Completing the square for He₂H⁴⁺ as a bent triatomic

Nuclei 1–3, of charges 2, 1, 2, are fixed in the xy plane with R₁₂ = 0.8, R₂₃ = 1.2 and an angle of 150° at 2, which the x axis bisects. An electron in ℝ³, at distances r₁, r₂, r₃ from them, has H = −½Δ − 2/r₁ − 1/r₂ − 2/r₃ in atomic units. We bound its ground energy E from below by an inequality that holds point by point.

Bounds are rounded outwards (lower ones down, upper ones up). Gaps, and the percentages of them closed, come from the printed numbers.

For any real vector field F, ‖∇ψ + Fψ‖² ≥ 0 shows that E is at least the infimum of W = V + ½div F − ½|F|², V being H's potential. With unit vectors uᵢ pointing away from the nuclei, div uᵢ = 2/rᵢ. So F = 2u₁ + u₂ + 2u₃ cancels V exactly, but reaches |F| = 5 far away and proves only E ≥ −12.5.

The point group is Cs, and no two sites are equivalent. The distances are
site | to 1 | to 2 | to 3
1 | 0 | 0.8 | 1.93
2 | 0.8 | 0 | 1.2
3 | 1.93 | 1.2 | 0

Keep those cusps but let F = Σ fᵢuᵢ weaken with tᵢ = rᵢ/(rᵢ + 1). Then V + ½div F = Σ [(fᵢ − Zᵢ)/rᵢ + ½uᵢ·∇fᵢ], Zᵢ being the charges. Tuning the coefficients, and then searching among round ones nearby, gives
f₁ = 2 − 3t₁ − 2.5t₁² + 3t₁t₂ + 3t₁t₃,
f₂ = 1 − 0.5t₂ − 4t₂² + 1.5t₂t₁ + t₂t₃,
f₃ = 2 − 2.5t₃ − 3t₃² + 2t₃t₁ + 3t₃t₂.
Far away every t is 1, so Σ fᵢ = 2.5 + (−1) + 1.5 = 3 and W = −4.5. At some nearer points, in floating point, with W from the two rounded columns before it:
point | all tᵢ | all fᵢ | V + ½div F | ½F² | W
centroid | 0.47 0.18 0.51 | 0.99 1.00 0.70 | −3.930 | 0.627 | −4.557
midway 1–2 | 0.29 0.29 0.61 | 1.71 0.83 0.23 | −3.777 | 0.224 | −4.001
midway 2–3 | 0.58 0.38 0.38 | 0.74 0.71 1.49 | −3.811 | 0.027 | −3.838
midway 1–3 | 0.49 0.24 0.49 | 1.01 0.94 0.89 | −3.923 | 0.519 | −4.442
1 beyond 1, seen from the centroid | 0.50 0.64 0.75 | 1.96 −0.01 0.65 | −1.020 | 3.370 | −4.390
At a nucleus W stays finite, but can depend on the direction of approach: −4.03 ± 0.59 at 1, −3.86 ± 0.80 at 2 and −3.54 ± 1.08 at 3. The lowest value that a search finds is −4.806, at the distances 0.50, 0.80, 1.8 from the nuclei. Points prove nothing between them, so interval arithmetic covers space, up to symmetry, with about 100000 boxes, and proves W ≥ −4.81 in all of them and beyond. Hence E ≥ −4.81.

W is concave in the coefficients, so tuning them is a convex problem. The proved floors below come from unrounded coefficients, tuned with a penalty on their size and a margin far away to spare boxes; the last column is the optimum without those, on sample points and uncertified. If ten million boxes give no proof, the penalty is raised, and the table counts only the last try. Gaps are measured from the top of −4.528 ≤ E ≤ −4.515, which 13 Sturmian shells give in 1.9 s.
terms in fᵢ | coefficients | E ≥ | gap/(−E) | boxes | time | optimum
tᵢ | 3 | −7.52 | 67% | 10000 | 0.8 s | −7.48
up to tᵢ² | 6 | −5.82 | 29% | 10000 | 0.4 s | −5.75
up to tᵢ⁴ | 12 | −5.38 | 19% | 60000 | 0.8 s | −5.36
up to tᵢ², tᵢtⱼ | 12 | −4.78 | 5.9% | 100000 | 1.4 s | −4.76
up to tᵢ³, tᵢtⱼ | 15 | −4.7 | 4.1% | 200000 | 1.6 s | −4.69
up to tᵢ⁴, tᵢtⱼ, tᵢ²tⱼ, tᵢtⱼ² | 30 | −4.582 | 1.5% | 2000000 | 8.4 s | −4.580

From the optimum −5.75, two more powers of tᵢ close 32% of the gap, and the products tᵢtⱼ instead close 80%. Leaving out one product lowers the optimum −4.76 to −5.01 for t₁t₂ (0.8 apart) and −4.95 for t₂t₃ (1.2 apart), but widens the fourth row's optimal gap by under a fifth for t₁t₃ (1.93 apart).